A two-dimensional donor with Rashba coupling, in a Zeeman field

In effective atomic units, H = ½p² + (σ_xp_y − σ_yp_x) − 0.1σ_z − 1/r, with Pauli matrices σ. Enclose E, the lowest level with J_z = L_z + σ_z/2 = −3/2, in the 2D continuum.

Bounds, including intermediate ones, are rounded outwards (lower ones down, upper ones up), and each ε up to which W ≥ 0 is proved is rounded down. Gaps and percentages come from the printed numbers.

Without the attraction, H₀ has the lowest band ½p² − √(p_y² + p_x² + 0.1²). At its minimum the spin makes an angle with the field whose cosine is 0.1, and the energy is E₀ = −1²/2 − 0.1²/2 = −0.505.

Absorbing the coupling into a matrix gauge field costs at most (1 + 1)/2, so the diamagnetic inequality gives E ≥ −2 − 1 − 0.1 = −3.1. Giving 0.2p² to the attraction puts its lowest level in this sector, n = 3/2, at −(2/9)/0.4. Then the band of H₀ − 0.2p² starts at −1²/1.2 − 0.6·0.1²/2 ≥ −0.8364. Together, E ≥ −1.3920. From above, the trial function r e^(−λr) with n, m, spin = 3/2, −1, ↓ has ⟨H⟩ = 0.5λ² − (2/3)λ + 0.1, and λ = 0.67 gives E ≤ −0.1222.

To prove E ≥ ε, show that H − ε has no negative eigenvalue. For a share t of the kinetic energy, write H − ε = [t(p² + λ²)/2 − 1/r] + W. The bracket is diagonal in the Sturmians, which are Coulomb functions with the common exponent λ and ⟨1/r⟩ = 1. Its entries are tλn − 1, with n = radial nodes + |m| + ½, so only the first few are negative. If W ≥ 0, then W ≥ WP(PWP)⁻¹PW for any projector P (Aronszajn), and with P on a few Sturmians that leaves a finite matrix. For one function φ, with w = ⟨s, Wφ⟩ on each Sturmian s, the determinant changes sign, so that one negative eigenvalue is lifted, if ⟨φ, Wφ⟩ + Σw²/(tλn − 1) < 0. Sturmians left out of a table have w = 0.

Take t = 0.35, λ = 1.5 and ε = −1.167. Then the band of H₀ − 0.175p² starts at −1²/1.3 − 0.65·0.1²/2 ≥ −0.77249. That is at least ε + tλ²/2 = −0.77325, so W ≥ 0. For the single Sturmian φ with n, m, spin = 3/2, −1, ↓,
  Wφ = [1.4625/r + 0.042 + (σ_xp_y − σ_yp_x) − 0.1σ_z]φ.
The table has each operator's element between s and φ at λ = 1. By scaling, w is their sum with the weights 0.042/1.5 = 0.028, 1 and −0.1/1.5 ≈ −0.066667, plus 1.4625 for s = φ.
s (n, m, spin) | overlap | σ_xp_y − σ_yp_x | σ_z | w | tλn − 1 | w²/(tλn − 1)
3/2, −1, ↓ | 3/2 | 0 | −3/2 | 1.605 | −0.2125 | −12.12
5/2, −1, ↓ | −√3/2 | 0 | √3/2 | −0.08198 | 0.3125 | 0.02151
5/2, −2, ↑ | 0 | −√3 | 0 | −1.732 | 0.3125 | 9.599
The last column and ⟨φ, Wφ⟩ = 1.605 add up to −0.89 < 0. That lifts the bracket's only negative entry, so E ≥ −1.167.

A mixture φ = Σ c·s does better, at t = 0.31, λ = 1.5 and ε = −1.086. Then the band of H₀ − 0.155p² starts at −1²/1.38 − 0.69·0.1²/2 ≥ −0.72809. That covers ε + tλ²/2 = −0.73725. With ⟨X⟩ for ⟨s, Xφ⟩ at λ = 1.5,
  w = ⟨s, Wφ⟩ = 1.035·n·c − 0.039⟨1⟩ + ⟨σ_xp_y − σ_yp_x⟩ − 0.1⟨σ_z⟩.
s (n, m, spin) | c | ⟨1⟩ | ⟨σ_xp_y − σ_yp_x⟩ | ⟨σ_z⟩ | w | tλn − 1 | w²/(tλn − 1)
3/2, −1, ↓ | 15 | 15.0000 | −17.3205 | −15.0000 | 6.8820 | −0.3025 | −156.57
5/2, −1, ↓ | 0 | −7.7174 | 0 | 7.7174 | −0.47076 | 0.1625 | 1.3638
5/2, −2, ↑ | 10 | 16.6667 | −26.6879 | 16.6667 | −3.1296 | 0.1625 | 60.273
7/2, −1, ↓ | −1 | −2.3333 | 7.0711 | 2.3333 | 3.3063 | 0.6275 | 17.421
7/2, −2, ↑ | 0 | −7.4536 | 0 | −7.4536 | 1.0361 | 0.6275 | 1.7108
9/2, −1, ↓ | 0 | 1.2910 | 0 | −1.2910 | 0.078751 | 1.0925 | 0.00568
9/2, −2, ↑ | 0 | 0 | 2.7386 | 0 | 2.7386 | 1.0925 | 6.8649
Here Σ cw = 68.63 and the last column sums to −68.93. Their total is negative, so E ≥ −1.086.

Now P takes all Sturmians with n ≤ N. The upper bound is Rayleigh–Ritz's in the same shells, with its own λ, and both are checked in interval arithmetic.
N | functions | λ | t | lower | upper | gap/binding | seconds, given λ
3/2 | 1 | 1.5 | 0.35 | −1.17 | −0.12 | 1.9 | 0.009
5/2 | 3 | 1.5 | 0.32 | −1.105 | −1.023 | 0.14 | 0.009
7/2 | 5 | 1.5 | 0.31 | −1.0794 | −1.056 | 0.041 | 0.009
11/2 | 9 | 1.5 | 0.307 | −1.07262 | −1.07151 | 0.0020 | 0.01
15/2 | 13 | 1.5 | 0.307 | −1.072302 | −1.072258 | 7.8e-5 | 0.01
21/2 | 19 | 1.5 | 0.307 | −1.07228873 | −1.07228845 | 4.9e-7 | 0.01
The binding energy obeys 0.56728845 ≤ E₀ − E ≤ 0.56728873, and relative gaps use its lower end. The earlier lower bounds fall short of the best upper one by 357% (diamagnetic inequality), 56% (shared kinetic energy), 17% (one-function projection) and 2.4% (mixture).

Perturbation theory from −2/9 adds 0.1 at first order, and −2 (|m| = 2) at second order. Its total, −2.12, is below the best lower bound by 185% of the binding energy.

At N = 15/2 and λ = 1.5, a small t leaves more Sturmians with tλn < 1, and a large t makes W ≥ 0 fail sooner:
t | 1/(tλ) | W ≥ 0 is proved up to ε = | lower
0.03 | 22.2 | −0.5541 | none found
0.08 | 8.33 | −0.6381 | −1.85
0.2 | 3.33 | −0.8540 | −1.072364
0.307 | 2.17 | −1.0704 | −1.072302
0.61 | 1.09 | −1.9703 | −1.971

The best Ritz function's moments (uncertified), with the first trial's in brackets, are ⟨1/r⟩ ≈ 0.764 (0.447), ⟨r⟩ ≈ 1.64 (2.99), ⟨σ_xp_y − σ_yp_x⟩ ≈ −1.39 (0) and ⟨σ_z⟩ ≈ −0.0492 (−1.00). The weights of abs(m) = 1 and 2 are 0.5246 and 0.4754.

Varying the Zeeman field:
Zeeman field | E₀ | binding at least | at most
0 | −0.5 | 0.58113 | 0.58114
0.05 | −0.50125 | 0.57448 | 0.57449
0.1 | −0.505 | 0.56728 | 0.56729
0.2 | −0.52 | 0.55133 | 0.55134
0.4 | −0.58 | 0.51338 | 0.51339

The sector's lowest level of H + gσ_z is concave in g, and its slope is the mean ⟨σ_z⟩. So the chords between lower bounds at ±g and E ≤ −1.07228845 enclose that mean.
g | lower at g | lower at −g | mean ≥ | ≤
0.03 | −1.07411896 | −1.07116916 | −0.062 | −0.037
0.003 | −1.07243986 | −1.07214476 | −0.0505 | −0.0478
0.0003 | −1.07230355 | −1.07227404 | −0.0504 | −0.0480